Order of two Bloch levels at S in an orthorhombic lattice with space group Pbcn

A particle in the infinite continuum has H = −∇² + V, with

V = −0.8 C₁ + 0.8 C₂ + C₃
C₁ = cos x cos y
C₂ = cos x sin y sin z
C₃ = sin x sin 2y cos z

The coordinates are the phases bᵢ·r of the cell's reciprocal basis, so ∇² = ∂x² + 0.75∂y² + 1.25∂z², with energies in units of ħ²b₁²/2m. Reciprocal vectors G = (h, j, l) have integer entries, and |G|² = h² + 0.75j² + 1.25l².

At Bloch vector k = (1/2, 1/2, 0), sector A is odd under (x, y, z) → (−x, −y, −z) and (x, −y, z + π). Sector B is even under (−x, −y, −z), and odd under (x, −y, z + π). Bound their lowest levels, E_A and E_B, and Δ = E_B − E_A.

Bounds are rounded outwards (lower ones down, upper ones up), and each term in a sum's upper bound is rounded up. Percentages, and bounds on Δ for this V, come from the printed numbers.

Term by term V ≥ −(0.8×1 + 0.8×1 + 1×1) = −2.6, and subdividing the cell proves V ≥ v = −1.22.

Sector A has symmetrized waves of kinetic energy 0.4375, 1.6875, 1.6875, …, of which 16 are needed.

function | kinetic energy t | mean square
f₁ = cos(x/2) sin(y/2) | 0.4375 | 1/4
f₂ = sin(x/2 + z) cos(y/2) | 1.6875 | 1/4
f₃ = sin(x/2 − z) cos(y/2) | 1.6875 | 1/4
f₄ = cos(x/2) sin(3y/2) | 1.9375 | 1/4
f₅ = cos(3x/2) sin(y/2) | 2.4375 | 1/4
f₆ = sin(x/2 + z) cos(3y/2) | 3.1875 | 1/4
f₇ = sin(x/2 − z) cos(3y/2) | 3.1875 | 1/4
f₈ = sin(3x/2 + z) cos(y/2) | 3.6875 | 1/4
f₉ = sin(3x/2 − z) cos(y/2) | 3.6875 | 1/4
f₁₀ = cos(3x/2) sin(3y/2) | 3.9375 | 1/4
f₁₁ = sin(3x/2 + z) cos(3y/2) | 5.1875 | 1/4
f₁₂ = sin(3x/2 − z) cos(3y/2) | 5.1875 | 1/4
f₁₃ = sin(x/2 + z) cos(5y/2) | 6.1875 | 1/4
f₁₄ = sin(x/2 − z) cos(5y/2) | 6.1875 | 1/4
f₁₅ = sin(3x/2 + z) cos(5y/2) | 8.1875 | 1/4
f₁₆ = sin(3x/2 − z) cos(5y/2) | 8.1875 | 1/4

C₁f₁ = −(1/4) f₁ + (1/4) f₄ − (1/4) f₅ + (1/4) f₁₀
C₂f₁ = (1/8) f₂ − (1/8) f₃ − (1/8) f₆ + (1/8) f₇ + (1/8) f₈ − (1/8) f₉ − (1/8) f₁₁ + (1/8) f₁₂
C₃f₁ = (1/8) f₆ + (1/8) f₇ + (1/8) f₁₁ + (1/8) f₁₂ − (1/8) f₁₃ − (1/8) f₁₄ − (1/8) f₁₅ − (1/8) f₁₆
Vf₁ = 0.2 f₁ + 0.1 f₂ − 0.1 f₃ − 0.2 f₄ + 0.2 f₅ + 0.025 f₆ + 0.225 f₇ + 0.1 f₈ − 0.1 f₉ − 0.2 f₁₀ + 0.025 f₁₁ + 0.225 f₁₂ − 0.125 f₁₃ − 0.125 f₁₄ − 0.125 f₁₅ − 0.125 f₁₆

So f₁ has energy θ = 0.4375 + 0.2 = 0.6375, and squared couplings (after normalization) w₂ = 0.1² = 0.01, w₃ = 0.1² = 0.01, w₄ = 0.2² = 0.04, w₅ = 0.2² = 0.04, w₆ = 0.025² = 0.000625, w₇ = 0.225² = 0.050625, w₈ = 0.1² = 0.01, w₉ = 0.1² = 0.01, w₁₀ = 0.2² = 0.04, w₁₁ = 0.025² = 0.000625, w₁₂ = 0.225² = 0.050625, w₁₃ = 0.125² = 0.015625, w₁₄ = 0.125² = 0.015625, w₁₅ = 0.125² = 0.015625 and w₁₆ = 0.125² = 0.015625. W = V − v is nonnegative with mean 1.42 in f₁, so Cauchy–Schwarz gives W ≥ |Wf₁⟩⟨Wf₁|/⟨f₁, Wf₁⟩ (Aronszajn). This rank-one term lifts the lowest level of −∇² + v from −0.7825 to at least E, for any E between that and the next level, 0.4675, at which Σ w/(t + v − E) ≤ 1.42²/(E + 0.7825) − 1.42. At E = 0.33 the left side is 0.02/0.1375 + 0.04/0.3875 + 0.04/0.8875 + 0.05125/1.6375 + 0.02/2.1375 + 0.04/2.3875 + 0.05125/3.6375 + 0.03125/4.6375 + 0.03125/6.6375 ≤ 0.146 + 0.104 + 0.046 + 0.032 + 0.010 + 0.017 + 0.015 + 0.007 + 0.005 = 0.382 and the right is at least 0.392, so E_A ≥ 0.33. V averages 0 in f₄, so f₁ + u f₄ has energy (0.6375 − 0.4 u + 1.9375 u²)/(1 + u²), and u = 0.15 gives E_A ≤ 0.61.

Sector B starts at t = 0.4375, 1.6875, 1.6875, …, of which 16 are needed.

function | t | mean square
g₁ = sin(x/2) sin(y/2) | 0.4375 | 1/4
g₂ = cos(x/2 + z) cos(y/2) | 1.6875 | 1/4
g₃ = cos(x/2 − z) cos(y/2) | 1.6875 | 1/4
g₄ = sin(x/2) sin(3y/2) | 1.9375 | 1/4
g₅ = sin(3x/2) sin(y/2) | 2.4375 | 1/4
g₆ = cos(x/2 + z) cos(3y/2) | 3.1875 | 1/4
g₇ = cos(x/2 − z) cos(3y/2) | 3.1875 | 1/4
g₈ = cos(3x/2 + z) cos(y/2) | 3.6875 | 1/4
g₉ = cos(3x/2 − z) cos(y/2) | 3.6875 | 1/4
g₁₀ = sin(3x/2) sin(3y/2) | 3.9375 | 1/4
g₁₁ = cos(3x/2 + z) cos(3y/2) | 5.1875 | 1/4
g₁₂ = cos(3x/2 − z) cos(3y/2) | 5.1875 | 1/4
g₁₃ = cos(x/2 + z) cos(5y/2) | 6.1875 | 1/4
g₁₄ = cos(x/2 − z) cos(5y/2) | 6.1875 | 1/4
g₁₅ = cos(3x/2 + z) cos(5y/2) | 8.1875 | 1/4
g₁₆ = cos(3x/2 − z) cos(5y/2) | 8.1875 | 1/4

C₁g₁ = (1/4) g₁ − (1/4) g₄ − (1/4) g₅ + (1/4) g₁₀
C₂g₁ = (1/8) g₂ − (1/8) g₃ − (1/8) g₆ + (1/8) g₇ − (1/8) g₈ + (1/8) g₉ + (1/8) g₁₁ − (1/8) g₁₂
C₃g₁ = (1/8) g₆ + (1/8) g₇ − (1/8) g₁₁ − (1/8) g₁₂ − (1/8) g₁₃ − (1/8) g₁₄ + (1/8) g₁₅ + (1/8) g₁₆
Vg₁ = −0.2 g₁ + 0.1 g₂ − 0.1 g₃ + 0.2 g₄ + 0.2 g₅ + 0.025 g₆ + 0.225 g₇ − 0.1 g₈ + 0.1 g₉ − 0.2 g₁₀ − 0.025 g₁₁ − 0.225 g₁₂ − 0.125 g₁₃ − 0.125 g₁₄ + 0.125 g₁₅ + 0.125 g₁₆

Here θ = 0.4375 − 0.2 = 0.2375, and w₂ = 0.1² = 0.01, w₃ = 0.1² = 0.01, w₄ = 0.2² = 0.04, w₅ = 0.2² = 0.04, w₆ = 0.025² = 0.000625, w₇ = 0.225² = 0.050625, w₈ = 0.1² = 0.01, w₉ = 0.1² = 0.01, w₁₀ = 0.2² = 0.04, w₁₁ = 0.025² = 0.000625, w₁₂ = 0.225² = 0.050625, w₁₃ = 0.125² = 0.015625, w₁₄ = 0.125² = 0.015625, w₁₅ = 0.125² = 0.015625 and w₁₆ = 0.125² = 0.015625. Now W has mean 1.02, and E = 0.05 lies between −0.7825 and 0.4675. The sum is 0.02/0.4175 + 0.04/0.6675 + 0.04/1.1675 + 0.05125/1.9175 + 0.02/2.4175 + 0.04/2.6675 + 0.05125/3.9175 + 0.03125/4.9175 + 0.03125/6.9175 ≤ 0.048 + 0.060 + 0.035 + 0.027 + 0.009 + 0.015 + 0.014 + 0.007 + 0.005 = 0.220, against 1.02²/0.8325 − 1.02 ≥ 0.229, so E_B ≥ 0.05. V averages 0 in g₄, so g₁ + u g₄ has energy (0.2375 + 0.4 u + 1.9375 u²)/(1 + u²), and u = −0.12 gives E_B ≤ 0.22.

So far −0.56 ≤ Δ ≤ −0.11, which already puts B lower. Now let P project on a sector's n functions of least kinetic energy, listed above or not. Ritz's upper bound ignores the rest. Schur's lower bound keeps the couplings to them, but lowers V to −1.22 among them. Aronszajn's lowers W = V + 1.22 ≥ 0 to WP(PWP)⁻¹PW, and also bounds the second level, which Temple's inequality needs.

sector | n | Ritz (upper) | Schur | Aronszajn | Temple | (upper − best lower)/splitting | time
A | 1 | 0.64 | 0.29 | 0.33 | no bound | 82% | 4 ms
A | 3 | 0.62 | 0.35 | 0.39 | −0.81 | 61% | 4 ms
A | 7 | 0.552 | 0.486 | 0.491 | 0.301 | 16% | 4 ms
A | 17 | 0.5110 | 0.5057 | 0.5058 | 0.4695 | 1.4% | 6 ms
A | 38 | 0.50688 | 0.50651 | 0.50651 | 0.50206 | 0.098% | 10 ms
A | 87 | 0.5065525 | 0.5065454 | 0.5065455 | 0.5063918 | 0.0019% | 26 ms
B | 1 | 0.24 | 0.02 | 0.05 | −1.18 | 51% | 4 ms
B | 3 | 0.23 | 0.05 | 0.08 | −0.35 | 40% | 5 ms
B | 7 | 0.164 | 0.119 | 0.122 | 0.021 | 11% | 5 ms
B | 17 | 0.1356 | 0.1296 | 0.1297 | 0.1017 | 1.6% | 6 ms
B | 38 | 0.13074 | 0.13049 | 0.13049 | 0.12841 | 0.066% | 12 ms
B | 87 | 0.1305209 | 0.1305135 | 0.1305136 | 0.1304018 | 0.0019% | 26 ms

Hence −0.3760389 ≤ Δ ≤ −0.3760246, and B is lower. Among all the levels at this k (uncertified), E_A is shared by bands 3 and 4 and E_B is shared by bands 1 and 2.

First-order perturbation theory gives Δ = −0.4. Second order gives 0.6375 − 0.02/1.25 − 0.04/1.5 − 0.04/2 − 0.05125/2.75 − 0.02/3.25 − 0.04/3.5 − 0.05125/4.75 − 0.03125/5.75 − 0.03125/7.75 ≈ 0.51836 for A, which is provably too high, by about 3.1% of |Δ|. For B it gives 0.2375 − 0.02/1.25 − 0.04/1.5 − 0.04/2 − 0.05125/2.75 − 0.02/3.25 − 0.04/3.5 − 0.05125/4.75 − 0.03125/5.75 − 0.03125/7.75 ≈ 0.11836, which is provably too low, by about 3.2% of |Δ|.

By Hellmann–Feynman, ⟨C⟩ is a level's slope in that term's amplitude. The means in the converged states are uncertified, and the last column is proved.

term | mean in f₁ | in state A | in g₁ | in state B | Δ without the term
C₁ | −1/4 | −0.09 | 1/4 | 0.38 | [−0.000001, 0.000001]
C₂ | 0 | −0.10 | 0 | −0.07 | [−0.390, −0.389]
C₃ | 0 | −0.06 | 0 | −0.04 | [−0.384, −0.383]